Counting pairs by their shells: a lower bound on the ground-state energy of Mo¹⁶⁺

In Mo¹⁶⁺, 26 electrons move around a fixed nucleus of charge Z = 42. In atomic units their nonrelativistic Hamiltonian is H = Σ h_i + Σ 1/r_ij, with h = −½∇² − Z/r and the second sum over the 325 pairs. We bound the ground-state energy E in the continuum, by reducing H to a function of how many electrons are in each hydrogenic shell. Working is shown rounded, but the final bounds have been verified in exact and interval arithmetic. Bounds on E are rounded outwards, and the windows between them come from the printed numbers. Some other working uses unrounded values, so its last digits may not match, and a number printed as zero may only be small.

The shells K, L, M, N, O, … of h have n = 1, 2, 3, 4, 5, …, levels −882/n², and room for 2n² electrons. An electron in the continuum has h ≥ 0, so it does no better than one in a high shell. Without any repulsion the lowest occupation is K²L⁸M¹⁶, with the energy −882(2 + 8/4 + 16/9) = −5096. From above, the hydrogenic state 1s² 2s² 2p⁶ 3s² 3p⁶ 3d⁸ ³F adds a repulsion of 1398. Its orbitals do better with the separate charges 41.6 for 1s, 39.7 for 2s, 37.9 for 2p, 35.6 for 3s, 32.7 for 3p and 27.7 for 3d, made orthogonal in order of n, and give E ≤ −3855.

A constant repulsion for each type of pair
Name a pair's type A by its two shells, and let Π_A project on the antisymmetric pair states of that type. Let r_A be the largest eigenvalue of r₁₂ within A, and c_AB the norm of its block between A and B. If a state has parts a and b of those types, then with any positive weights y, 2|a||b| ≤ (y_B/y_A)|a|² + (y_A/y_B)|b|². So on any chosen set of types, the matrix of r₁₂ is at most Σ d_A Π_A, with d_A = r_A + Σ c_AB y_B/y_A summed over the other chosen types. Bazley's inequality says that 1/r₁₂ is at least the inverse of that matrix. So 1/r₁₂ ≥ Σ Π_A/d_A, and pairs of the other types keep no repulsion. Then E is at least the lowest energy of any occupation of the shells. Electrons beyond the shells of those types do best to fill the next shells in order, so we consider only occupations in which they do. Each type that we add raises the d of the others.

We quote r and c for Z = 1, rounded up, so that a pair's repulsion is Z/d. Roughly, r² is the sum of the two shells' mean square radii, and the root mean square radius of an s orbital is n√((5n² + 1)/2), or 1.73 for K, 6.48 for L, 14.4 for M and 25.5 for N. If only one occupation mattered, with p_A pairs of type A, the best y_A would be proportional to √p_A/d_A. For each try we optimize the weights against all occupations, to two digits and between 0.000001 and 1.

To choose which types to try at each step, we take the four lowest occupations, less any that lie above the lowest by more than 3% of the window between our two bounds. We rank the types that keep no repulsion in them by their total number of pairs divided by √(n⁴ + n′⁴), a rough measure of r for the shells n and n′. We try adding each of the top three, and the top two together, as far as there are that many. We stop when nothing is left to try, or when every try gains under 0.6% of the window (1.2% if it adds two types).

Start
Take the types that occur in K²L⁸M¹⁶.
type | r | c to the types above | y
KK | 2.19 | – | 0.38
KL | 6.27 | 0.64 | 0.81
LL | 9.71 | 0.25, 0.88 | 0.55
KM | 13.62 | 0.27, 1.82, 0.41 | 0.56
LM | 16.81 | 0.16, 0.42, 2.49, 0.71 | 0.99
MM | 23.32 | 0.05, 0.16, 1.26, 0.40, 2.76 | 0.7
The lowest occupation is K²L⁸M¹⁶, at −5096 + 42(1/4.82 + 16/9.08 + 28/17.68 + 32/18.59 + 128/20.95 + 120/28.75) = −4443. Next come K²L⁸M¹⁵N at −4442 and K²L⁸M¹⁴N² at −4440. In K²L⁸M¹⁶ the couplings cost most for LM, whose d is 16.81 + (0.16·0.38 + 0.42·0.81 + 2.49·0.55 + 0.71·0.56 + 2.76·0.7)/0.99 = 20.95.

Step 1
In K²L⁸M¹⁵N, the pairs that keep no repulsion are 2 KN, 8 LN and 15 MN.

When both of a type's shells are full, each of its pair states is occupied exactly once, so the mean eigenvalue of r₁₂ can replace the largest. That follows from keeping the block of r₁₂ as a matrix and using the convexity of 1/x. The means are 5.55 for KL and 7.72 for LL.

Some couplings are forbidden by the Pauli principle. In K²L⁸M¹⁶, a pair of type MM can't become LM. A pair's set of types may depend on the other electrons' shells, since those commute with everything that acts on the pair. So we can leave out any type for which they leave no room, and its coupling with it. An outer type then pays nothing for its coupling to a full inner shell, so the weights should fall steeply outwards, until an occupation with an inner hole comes down level with the lowest.
try | r | lowest occupations, within 1 | gain
add KN | 24.07 | K²L⁸M¹⁶ and K²L⁸M¹⁵N | 0
add LN | 26.99 | K²L⁸M¹⁶ and K²L⁸M¹⁵N | 0
add MN | 33.43 | K²L⁸M¹⁶ and K²L⁸M¹⁵N | 0
add LN and MN | 26.99 and 33.43 | K²L⁸M¹⁶ and K²L⁸M¹⁵N | 0
use the means | – | K²L⁸M¹⁶ | 16
drop the forbidden couplings | – | K²L⁸M¹⁰N⁶, K²L⁸M¹¹N⁵, K²L⁷M¹⁶N and 1 more | 149
So we drop the forbidden couplings. The weights become 1 for KK, 0.0037 for KL, 0.0000034 for LL, 0.0013 for KM, 0.0000024 for LM and 0.000001 for MM. The lowest occupation is K²L⁸M¹⁰N⁶, at −4839 + 42(1/2.19 + 16/6.91 + 28/11.84 + 20/13.62 + 80/17.96 + 45/23.32) = −4293. Next come K²L⁸M¹¹N⁵ at −4293 and K²L⁷M¹⁶N at −4293. In K²L⁸M¹⁰N⁶ the couplings cost most for LL, whose d is 9.71 + (2.49·0.0000024 + 1.26·0.000001)/0.0000034 = 11.84.

Step 2
In K²L⁸M¹⁰N⁶, the pairs that keep no repulsion are 12 KN, 48 LN, 60 MN and 15 NN.
try | r | lowest occupations, within 1 | gain
add KN | 24.07 | K²L⁷M¹⁷, K²L⁸M¹¹N⁵, K²L⁸M¹²N⁴ and 2 more | 2
add LN | 26.99 | K²L⁷M¹⁷, K²L⁸M¹³N³, K²L⁸M¹²N⁴ and 1 more | 5
add MN | 33.43 | K²L⁸M¹⁴N², K²L⁷M¹⁷, K²L⁸M¹³N³ and 1 more | 8
add LN and MN | 26.99 and 33.43 | K²L⁸M¹⁴N², K²L⁷M¹⁷, K²L⁸M¹³N³ and 1 more | 8
use the means | – | K²L⁷M¹⁶N, KL⁸M¹⁷, K²L⁸M¹¹N⁵ and 1 more | 13
So we use the means. The weights become 0.98 for KK, 0.0014 for KL, 0.0000019 for LL, 0.00069 for KM, 0.0000017 for LM and 0.000001 for MM. The lowest occupation is K²L⁷M¹⁶N, at −4931 + 42(1/2.19 + 14/7.17 + 21/12.60 + 32/17.32 + 112/21.22 + 120/28.01) = −4280. Next come KL⁸M¹⁷ at −4280 and K²L⁸M¹¹N⁵ at −4280. In K²L⁷M¹⁶N the couplings cost most for LM, whose d is 16.81 + (2.49·0.0000019 + 2.76·0.000001)/0.0000017 = 21.22.

Step 3
In K²L⁷M¹⁶N, the pairs that keep no repulsion are 2 KN, 7 LN and 16 MN.
try | r | lowest occupations, within 1 | gain
add KN | 24.07 | K²L⁷M¹⁶N, KL⁸M¹⁷, K²L⁸M¹¹N⁵ and 1 more | 1
add LN | 26.99 | K²L⁷M¹⁶N, K²L⁸M¹²N⁴ and K²L⁸M¹³N³ | 1
add MN | 33.43 | K²L⁷M¹⁷, K²L⁸M¹⁴N², K²L⁷M¹⁶N and 2 more | 4
add LN and MN | 26.99 and 33.43 | K²L⁸M¹⁴N², K²L⁷M¹⁷, K²L⁷M¹⁶N and 2 more | 4
Going by the gain for each type added, we add MN. Of the chosen types, it couples most to MM (c = 5.37) and LM (c = 1.65). The weights become 1 for KK, 0.0084 for KL, 0.000019 for LL, 0.0053 for KM, 0.000021 for LM, 0.000013 for MM and 0.000001 for MN. The lowest occupation is K²L⁷M¹⁷, at −4974 + 42(1/2.20 + 14/7.42 + 21/12.50 + 34/16.51 + 119/20.85 + 136/28.19) = −4276. Next come K²L⁸M¹⁴N² at −4276 and K²L⁷M¹⁶N at −4276.

Step 4
In K²L⁸M¹⁴N², the pairs that keep no repulsion are 4 KN, 16 LN and 1 NN.
try | r | lowest occupations, within 1 | gain
add KN | 24.07 | K²L⁷M¹⁷, K²L⁸M¹⁴N², K²L⁷M¹⁶N and 2 more | 0
add LN | 26.99 | K²L⁸M¹⁴N², K²L⁷M¹⁷, K²L⁷M¹⁶N and 2 more | 0
add NN | 42.95 | K²L⁷M¹⁶N, K²L⁷M¹⁷, K²L⁸M¹⁴N² and 1 more | 0
add KN and LN | 24.07 and 26.99 | K²L⁸M¹⁴N², K²L⁷M¹⁷, K²L⁷M¹⁶N and 2 more | 0
Nothing here helps, so we stop.

The proof
These are the types that we have chosen.
type | r | c to the types above | y
KK | 2.19 | – | 1
KL | 6.27 | 0.64 | 0.0084
LL | 9.71 | 0.25, 0.88 | 0.000019
KM | 13.62 | 0.27, 1.82, 0.41 | 0.0053
LM | 16.81 | 0.16, 0.42, 2.49, 0.71 | 0.000021
MM | 23.32 | 0.05, 0.16, 1.26, 0.40, 2.76 | 0.000013
MN | 33.43 | 0.05, 0.12, 0.78, 0.21, 1.65, 5.37 | 0.000001
There are finitely many occupations to compare, and K²L⁷M¹⁷ is the lowest of them all. So −4276 ≤ E ≤ −3855, a window of 421.

Where the repulsion went
The hydrogenic state's repulsion is 1398. Replacing ⟨1/r₁₂⟩ by 1/⟨r₁₂⟩ in each of its pair states leaves 1138. Using one distance for each type leaves 927. Paying for the couplings leaves 823. The occupation K²L⁷M¹⁷ then lies another 3 below K²L⁸M¹⁶.

A second case, with the same method and notation
In Mo¹²⁺, 30 electrons move around a fixed nucleus of charge Z = 42. In atomic units their nonrelativistic Hamiltonian is H = Σ h_i + Σ 1/r_ij, with h = −½∇² − Z/r and the second sum over the 435 pairs. We bound the ground-state energy E in the continuum, by reducing H to a function of how many electrons are in each hydrogenic shell.

The shells K, L, M, N, O, … of h have n = 1, 2, 3, 4, 5, …, levels −882/n², and room for 2n² electrons. Without any repulsion the lowest occupation is K²L⁸M¹⁸N², with the energy −882(2 + 8/4 + 18/9 + 2/16) = −5402. From above, the hydrogenic state 1s² 2s² 2p⁶ 3s² 3p⁶ 3d¹⁰ 4s² ¹S adds a repulsion of 1709. Its orbitals do better with the separate charges 41.5 for 1s, 39.6 for 2s, 37.8 for 2p, 35.7 for 3s, 32.3 for 3p, 26.7 for 3d and 30.4 for 4s, made orthogonal in order of n, and give E ≤ −3911.

We quote r and c for Z = 1, rounded up, so that a pair's repulsion is Z/d. Roughly, r² is the sum of the two shells' mean square radii, and the root mean square radius of an s orbital is n√((5n² + 1)/2), or 1.73 for K, 6.48 for L, 14.4 for M, 25.5 for N and 39.7 for O.

Start
Take the types that occur in K²L⁸M¹⁸N².
type | r | c to the types above | y
KK | 2.19 | – | 0.36
KL | 6.27 | 0.64 | 0.76
LL | 9.71 | 0.25, 0.88 | 0.49
KM | 13.62 | 0.27, 1.82, 0.41 | 0.57
LM | 16.81 | 0.16, 0.42, 2.49, 0.71 | 1
MM | 23.32 | 0.05, 0.16, 1.26, 0.40, 2.76 | 0.74
KN | 24.07 | 0.17, 0.77, 0.20, 3.78, 0.36, 0.16 | 0.0031
LN | 26.99 | 0.10, 0.24, 1.05, 0.44, 3.80, 1.84, 0.73 | 0.022
MN | 33.43 | 0.05, 0.12, 0.78, 0.21, 1.65, 5.37, 0.30, 2.25 | 0.13
NN | 42.95 | 0.02, 0.05, 0.26, 0.11, 0.64, 3.13, 0.25, 1.17, 5.63 | 0.000001
The lowest occupation is K²L⁸M¹⁸N², at −5402 + 42(1/4.88 + 16/9.24 + 28/18.98 + 36/18.42 + 144/21.15 + 153/29.38 + 4/1131.32 + 16/319.72 + 36/81.78 + 1/3949957.95) = −4652. Next come K²L⁸M¹⁷N³ at −4645 and K²L⁸M¹⁸NO at −4642. In K²L⁸M¹⁸N² the couplings cost most for LM, whose d is 16.81 + (0.16·0.36 + 0.42·0.76 + 2.49·0.49 + 0.71·0.57 + 2.76·0.74 + 0.36·0.0031 + 3.80·0.022 + 1.65·0.13 + 0.64·0.000001)/1 = 21.15.

Step 1
In K²L⁸M¹⁸NO, the pairs that keep no repulsion are 2 KO, 8 LO, 18 MO and 1 NO.

When both of a type's shells are full, each of its pair states is occupied exactly once, so the mean eigenvalue of r₁₂ can replace the largest. The means are 5.55 for KL, 7.72 for LL, 11.62 for KM, 12.74 for LM and 16.51 for MM.

Some couplings are forbidden by the Pauli principle. In K²L⁸M¹⁸N², a pair of type NN can't become MN.
try | r | lowest occupations, within 2 | gain
add KO | 37.54 | K²L⁸M¹⁸N² | 0
add LO | 40.34 | K²L⁸M¹⁸N² | 0
add MO | 46.49 | K²L⁸M¹⁸N² | 0
add LO and MO | 40.34 and 46.49 | K²L⁸M¹⁸N² | 0
use the means | – | K²L⁸M¹⁷N³ | 25
drop the forbidden couplings | – | K²L⁷M¹⁷N⁴, K²L⁸M¹⁷NO², K²L⁸M¹⁷O³ and 2 more | 194
So we drop the forbidden couplings. The weights become 1 for KK, 0.022 for KL, 0.00012 for LL, 0.01 for KM, 0.00011 for LM, 0.000061 for MM, 0.00081 for KN, 0.000012 for LN, 0.000017 for MN and 0.000001 for NN. The lowest occupation is K²L⁷M¹⁷N⁴, at −5194 + 42(1/2.21 + 14/7.13 + 21/12.21 + 34/17.94 + 119/21.73 + 136/30.21 + 8/91.72 + 28/75.61 + 68/65.29 + 6/223.10) = −4458. Next come K²L⁸M¹⁷NO² at −4458 and K²L⁸M¹⁷O³ at −4458. In K²L⁷M¹⁷N⁴ the couplings cost most for LM, whose d is 16.81 + (2.49·0.00012 + 2.76·0.000061 + 3.80·0.000012 + 1.65·0.000017 + 0.64·0.000001)/0.00011 = 21.73.

Step 2
In K²L⁸M¹⁷NO², the pairs that keep no repulsion are 4 KO, 16 LO, 34 MO, 2 NO and 1 OO.
try | r | lowest occupations, within 2 | gain
add KO | 37.54 | K²L⁷M¹⁷N⁴, K²L⁸M¹⁷NO², K²L⁸M¹⁷N²O and 3 more | 0
add LO | 40.34 | K²L⁷M¹⁷N⁴, K²L⁸M¹⁷N²O, K²L⁸M¹⁷N³ and 3 more | 0
add MO | 46.49 | K²L⁸M¹⁷N³, K²L⁷M¹⁷N⁴, K²L⁸M¹⁷N²O and 2 more | 0
add LO and MO | 40.34 and 46.49 | K²L⁷M¹⁷N⁴, K²L⁸M¹⁷N³, K²L⁸M¹⁷N²O and 2 more | 0
use the means | – | K²L⁷M¹⁷N⁴, K²L⁸M¹⁷O³, K²L⁸M¹⁷NO² and 4 more | 9
So we use the means. The weights become 1 for KK, 0.014 for KL, 0.000051 for LL, 0.0082 for KM, 0.000057 for LM, 0.00004 for MM, 0.00082 for KN, 0.0000068 for LN, 0.000012 for MN and 0.000001 for NN. The lowest occupation is K²L⁷M¹⁷N⁴, at −5194 + 42(1/2.20 + 14/7.39 + 21/12.82 + 34/17.11 + 119/21.79 + 136/29.26 + 8/75.05 + 28/70.86 + 68/60.91 + 6/154.95) = −4449. Next come K²L⁸M¹⁷O³ at −4449 and K²L⁸M¹⁷NO² at −4448. In K²L⁷M¹⁷N⁴ the couplings cost most for LM, whose d is 16.81 + (2.49·0.000051 + 2.76·0.00004 + 3.80·0.0000068 + 1.65·0.000012 + 0.64·0.000001)/0.000057 = 21.79.

Step 3
In K²L⁸M¹⁷O³, the pairs that keep no repulsion are 6 KO, 24 LO, 51 MO and 3 OO.
try | r | lowest occupations, within 2 | gain
add KO | 37.54 | K²L⁷M¹⁷N⁴, K²L⁸M¹⁷O³, K²L⁸M¹⁶N⁴ and 4 more | 0
add LO | 40.34 | K²L⁷M¹⁷N⁴, K²L⁸M¹⁶N⁴, K²L⁸M¹⁷O³ and 5 more | 0
add MO | 46.49 | K²L⁷M¹⁷N⁴, K²L⁸M¹⁷O³, K²L⁸M¹⁷NO² and 4 more | 0
add LO and MO | 40.34 and 46.49 | K²L⁷M¹⁷N⁴, K²L⁸M¹⁶N⁴, K²L⁸M¹⁷NO² and 4 more | 0
The gain is small, so we stop.

The proof
These are the types that we have chosen.
type | r | c to the types above | y
KK | 2.19 | – | 1
KL | 6.27 | 0.64 | 0.014
LL | 9.71 | 0.25, 0.88 | 0.000051
KM | 13.62 | 0.27, 1.82, 0.41 | 0.0082
LM | 16.81 | 0.16, 0.42, 2.49, 0.71 | 0.000057
MM | 23.32 | 0.05, 0.16, 1.26, 0.40, 2.76 | 0.00004
KN | 24.07 | 0.17, 0.77, 0.20, 3.78, 0.36, 0.16 | 0.00082
LN | 26.99 | 0.10, 0.24, 1.05, 0.44, 3.80, 1.84, 0.73 | 0.0000068
MN | 33.43 | 0.05, 0.12, 0.78, 0.21, 1.65, 5.37, 0.30, 2.25 | 0.000012
NN | 42.95 | 0.02, 0.05, 0.26, 0.11, 0.64, 3.13, 0.25, 1.17, 5.63 | 0.000001
There are finitely many occupations to compare, and K²L⁷M¹⁷N⁴ is the lowest of them all. So −4449 ≤ E ≤ −3911, a window of 538.

Where the repulsion went
The hydrogenic state's repulsion is 1709. Replacing ⟨1/r₁₂⟩ by 1/⟨r₁₂⟩ in each of its pair states leaves 1392. Using one distance for each type leaves 1365. Paying for the couplings leaves 1291. The occupation K²L⁷M¹⁷N⁴ then lies another 338 below K²L⁸M¹⁸N².

A third case, with the same method and notation
In Mo⁷⁺, 35 electrons move around a fixed nucleus of charge Z = 42. In atomic units their nonrelativistic Hamiltonian is H = Σ h_i + Σ 1/r_ij, with h = −½∇² − Z/r and the second sum over the 595 pairs. We bound the ground-state energy E in the continuum, by reducing H to a function of how many electrons are in each hydrogenic shell.

The shells K, L, M, N, O, … of h have n = 1, 2, 3, 4, 5, …, levels −882/n², and room for 2n² electrons. Without any repulsion the lowest occupation is K²L⁸M¹⁸N⁷, with the energy −882(2 + 8/4 + 18/9 + 7/16) = −5678. From above, the hydrogenic state 1s² 2s² 2p⁶ 3s² 3p⁶ 3d¹⁰ 4s² 4p⁵ ²P° adds a repulsion of 2036. Its orbitals do better with the separate charges 41.5 for 1s, 39.5 for 2s, 37.7 for 2p, 35.5 for 3s, 32.4 for 3p, 26.5 for 3d, 29.8 for 4s and 26 for 4p, made orthogonal in order of n, and give E ≤ −3936.

Start
Take the types that occur in K²L⁸M¹⁸N⁷.
type | r | c to the types above | y
KK | 2.19 | – | 0.37
KL | 6.27 | 0.64 | 0.79
LL | 9.71 | 0.25, 0.88 | 0.5
KM | 13.62 | 0.27, 1.82, 0.41 | 0.57
LM | 16.81 | 0.16, 0.42, 2.49, 0.71 | 1
MM | 23.32 | 0.05, 0.16, 1.26, 0.40, 2.76 | 0.73
KN | 24.07 | 0.17, 0.77, 0.20, 3.78, 0.36, 0.16 | 0.081
LN | 26.99 | 0.10, 0.24, 1.05, 0.44, 3.80, 1.84, 0.73 | 0.16
MN | 33.43 | 0.05, 0.12, 0.78, 0.21, 1.65, 5.37, 0.30, 2.25 | 0.3
NN | 42.95 | 0.02, 0.05, 0.26, 0.11, 0.64, 3.13, 0.25, 1.17, 5.63 | 0.0062
The occupation K²L⁸M¹⁸N⁷ now has the energy −5678 + 42(1/4.96 + 16/9.29 + 28/19.41 + 36/19.21 + 144/22.00 + 153/31.13 + 14/68.65 + 56/70.03 + 126/55.47 + 21/859.23) = −4838. The lowest occupation is K²L⁸M¹⁸N⁴O³, at −5618 + 42(1/4.96 + 16/9.29 + 28/19.41 + 36/19.21 + 144/22.00 + 153/31.13 + 8/68.65 + 32/70.03 + 72/55.47 + 6/859.23) = −4838. Next come K²L⁸M¹⁸N⁵O² at −4838 and K²L⁸M¹⁸N³O⁴ at −4838. In K²L⁸M¹⁸N⁴O³ the couplings cost most for LM, whose d is 16.81 + (0.16·0.37 + 0.42·0.79 + 2.49·0.5 + 0.71·0.57 + 2.76·0.73 + 0.36·0.081 + 3.80·0.16 + 1.65·0.3 + 0.64·0.0062)/1 = 22.00.

Step 1
In K²L⁸M¹⁸N⁴O³, the pairs that keep no repulsion are 6 KO, 24 LO, 54 MO, 12 NO and 3 OO.

When both of a type's shells are full, each of its pair states is occupied exactly once, so the mean eigenvalue of r₁₂ can replace the largest. The means are 5.55 for KL, 7.72 for LL, 11.62 for KM, 12.74 for LM and 16.51 for MM.

Some couplings are forbidden by the Pauli principle. In K²L⁸M¹⁸N⁷, a pair of type NN can't become MN.
try | r | lowest occupations, within 2 | gain
add LO | 40.34 | K²L⁸M¹⁸N⁶O, K²L⁸M¹⁸N⁵O², K²L⁸M¹⁸N⁷ and 4 more | 2
add MO | 46.49 | K²L⁸M¹⁸N⁶O, K²L⁸M¹⁸N⁷, K²L⁸M¹⁸N⁵O² and 2 more | 3
add NO | 56.08 | K²L⁸M¹⁸O⁷, K²L⁸M¹⁸N⁷, K²L⁸M¹⁸NO⁶ and 5 more | 0
add LO and MO | 40.34 and 46.49 | K²L⁸M¹⁸N⁶O, K²L⁸M¹⁸N⁷, K²L⁸M¹⁸N⁵O² and 2 more | 3
use the means | – | K²L⁸M¹⁷N⁵O³, K²L⁸M¹⁷N⁴O⁴, K²L⁸M¹⁷N⁶O² and 6 more | 31
drop the forbidden couplings | – | K²L⁷M¹⁷N⁸O, K²L⁸M¹⁷O⁸, K²L⁷M¹⁷N⁷O² and 5 more | 200
So we drop the forbidden couplings. The weights become 1 for KK, 0.0042 for KL, 0.000031 for LL, 0.0018 for KM, 0.000027 for LM, 0.000015 for MM, 0.00019 for KN, 0.0000033 for LN, 0.0000046 for MN and 0.000001 for NN. The lowest occupation is K²L⁷M¹⁷N⁸O, at −5450 + 42(1/2.19 + 14/7.09 + 21/12.11 + 34/18.28 + 119/21.97 + 136/30.55 + 16/76.97 + 56/71.44 + 136/63.46 + 28/89.99) = −4638. Next come K²L⁸M¹⁷O⁸ at −4638 and K²L⁷M¹⁷N⁷O² at −4638. In K²L⁷M¹⁷N⁸O the couplings cost most for MN, whose d is 33.43 + (1.65·0.000027 + 5.37·0.000015 + 2.25·0.0000033 + 5.63·0.000001)/0.0000046 = 63.46.

Step 2
In K²L⁷M¹⁷N⁸O, the pairs that keep no repulsion are 2 KO, 7 LO, 17 MO and 8 NO.
try | r | lowest occupations, within 2 | gain
add KO | 37.54 | K²L⁸M¹⁷NO⁷, K²L⁸M¹⁷O⁸, K²L⁷M¹⁷N⁸O and 6 more | 5
add LO | 40.34 | K²L⁸M¹⁷N²O⁶, K²L⁷M¹⁷N⁹, K²L⁸M¹⁷N³O⁵ and 7 more | 13
add MO | 46.49 | K²L⁸M¹⁷N⁴O⁴, K²L⁷M¹⁷N⁹, K²L⁸M¹⁷N⁵O³ and 6 more | 19
add LO and MO | 40.34 and 46.49 | K²L⁸M¹⁷N⁴O⁴, K²L⁷M¹⁷N⁹, K²L⁸M¹⁷N⁵O³ and 6 more | 20
use the means | – | K²L⁷M¹⁷N⁶O³, K²L⁸M¹⁷O⁸, K²L⁷M¹⁷N⁵O⁴ and 7 more | 11
Going by the gain for each type added, we add MO. Of the chosen types, it couples most to MN (c = 6.73) and NN (c = 4.39). The weights become 1 for KK, 0.0022 for KL, 0.000017 for LL, 0.001 for KM, 0.000016 for LM, 0.0000092 for MM, 0.00026 for KN, 0.0000043 for LN, 0.0000046 for MN, 0.000001 for NN and 0.0000011 for MO. The lowest occupation is K²L⁸M¹⁷N⁴O⁴, at −5556 + 42(1/2.19 + 16/7.19 + 28/12.58 + 34/14.61 + 136/19.99 + 136/26.61 + 8/38.62 + 32/44.26 + 68/47.00 + 6/73.68 + 68/96.86) = −4619. Next come K²L⁷M¹⁷N⁹ at −4619 and K²L⁸M¹⁷N⁵O³ at −4619.

Step 3
In K²L⁸M¹⁷N⁴O⁴, the pairs that keep no repulsion are 8 KO, 32 LO, 16 NO and 6 OO.
try | r | lowest occupations, within 2 | gain
add KO | 37.54 | K²L⁸M¹⁷N⁴O⁴, K²L⁷M¹⁷N⁹, K²L⁸M¹⁷N⁵O³ and 5 more | 0
add LO | 40.34 | K²L⁸M¹⁷N⁴O⁴, K²L⁷M¹⁷N⁹, K²L⁸M¹⁷N⁵O³ and 6 more | 1
add NO | 56.08 | K²L⁸M¹⁷N³O⁵, K²L⁷M¹⁷N⁹, K²L⁸M¹⁷N⁴O⁴ and 8 more | 0
add LO and NO | 40.34 and 56.08 | K²L⁷M¹⁷N⁹, K²L⁸M¹⁷N⁴O⁴, K²L⁸M¹⁷N⁵O³ and 8 more | 1
use the means | – | K²L⁸M¹⁷N³O⁵, K²L⁷M¹⁷N⁹, K²L⁷M¹⁷N⁸O and 6 more | 9
So we use the means. The weights become 1 for KK, 0.0019 for KL, 0.000012 for LL, 0.001 for KM, 0.000014 for LM, 0.0000098 for MM, 0.00027 for KN, 0.0000038 for LN, 0.000005 for MN, 0.0000011 for NN and 0.000001 for MO. The lowest occupation is K²L⁸M¹⁷N³O⁵, at −5536 + 42(1/2.19 + 16/6.62 + 28/11.35 + 34/14.65 + 136/20.48 + 136/26.63 + 6/38.08 + 24/44.76 + 51/46.54 + 3/72.53 + 85/106.33) = −4610. Next come K²L⁷M¹⁷N⁹ at −4610 and K²L⁷M¹⁷N⁸O at −4610. In K²L⁸M¹⁷N³O⁵ the couplings cost most for LM, whose d is 16.81 + (2.76·0.0000098 + 3.80·0.0000038 + 1.65·0.000005 + 0.64·0.0000011 + 0.90·0.000001)/0.000014 = 20.48.

Step 4
In K²L⁸M¹⁷N³O⁵, the pairs that keep no repulsion are 10 KO, 40 LO, 15 NO and 10 OO.
try | r | lowest occupations, within 2 | gain
add KO | 37.54 | K²L⁷M¹⁷N⁸O, K²L⁸M¹⁷N³O⁵, K²L⁷M¹⁷N⁹ and 6 more | 0
add LO | 40.34 | K²L⁷M¹⁷N⁸O, K²L⁸M¹⁷N⁴O⁴, K²L⁸M¹⁷N³O⁵ and 8 more | 1
add NO | 56.08 | K²L⁷M¹⁷N⁹, K²L⁷M¹⁷N⁸O, K²L⁸M¹⁷NO⁷ and 6 more | 0
add LO and NO | 40.34 and 56.08 | K²L⁷M¹⁷N⁸O, K²L⁷M¹⁷N⁹, K²L⁸M¹⁷N²O⁶ and 7 more | 1
The gain is small, so we stop.

The proof
These are the types that we have chosen.
type | r | c to the types above | y
KK | 2.19 | – | 1
KL | 6.27 | 0.64 | 0.0019
LL | 9.71 | 0.25, 0.88 | 0.000012
KM | 13.62 | 0.27, 1.82, 0.41 | 0.001
LM | 16.81 | 0.16, 0.42, 2.49, 0.71 | 0.000014
MM | 23.32 | 0.05, 0.16, 1.26, 0.40, 2.76 | 0.0000098
KN | 24.07 | 0.17, 0.77, 0.20, 3.78, 0.36, 0.16 | 0.00027
LN | 26.99 | 0.10, 0.24, 1.05, 0.44, 3.80, 1.84, 0.73 | 0.0000038
MN | 33.43 | 0.05, 0.12, 0.78, 0.21, 1.65, 5.37, 0.30, 2.25 | 0.000005
NN | 42.95 | 0.02, 0.05, 0.26, 0.11, 0.64, 3.13, 0.25, 1.17, 5.63 | 0.0000011
MO | 46.49 | 0.03, 0.09, 0.47, 0.14, 0.90, 2.18, 0.19, 1.77, 6.73, 4.39 | 0.000001
There are finitely many occupations to compare, and K²L⁸M¹⁷N³O⁵ is the lowest of them all. So −4611 ≤ E ≤ −3936, a window of 675.

Where the repulsion went
The hydrogenic state's repulsion is 2036. Replacing ⟨1/r₁₂⟩ by 1/⟨r₁₂⟩ in each of its pair states leaves 1653. Using one distance for each type leaves 1577. Paying for the couplings leaves 1423. The occupation K²L⁸M¹⁷N³O⁵ then lies another 355 below K²L⁸M¹⁸N⁷.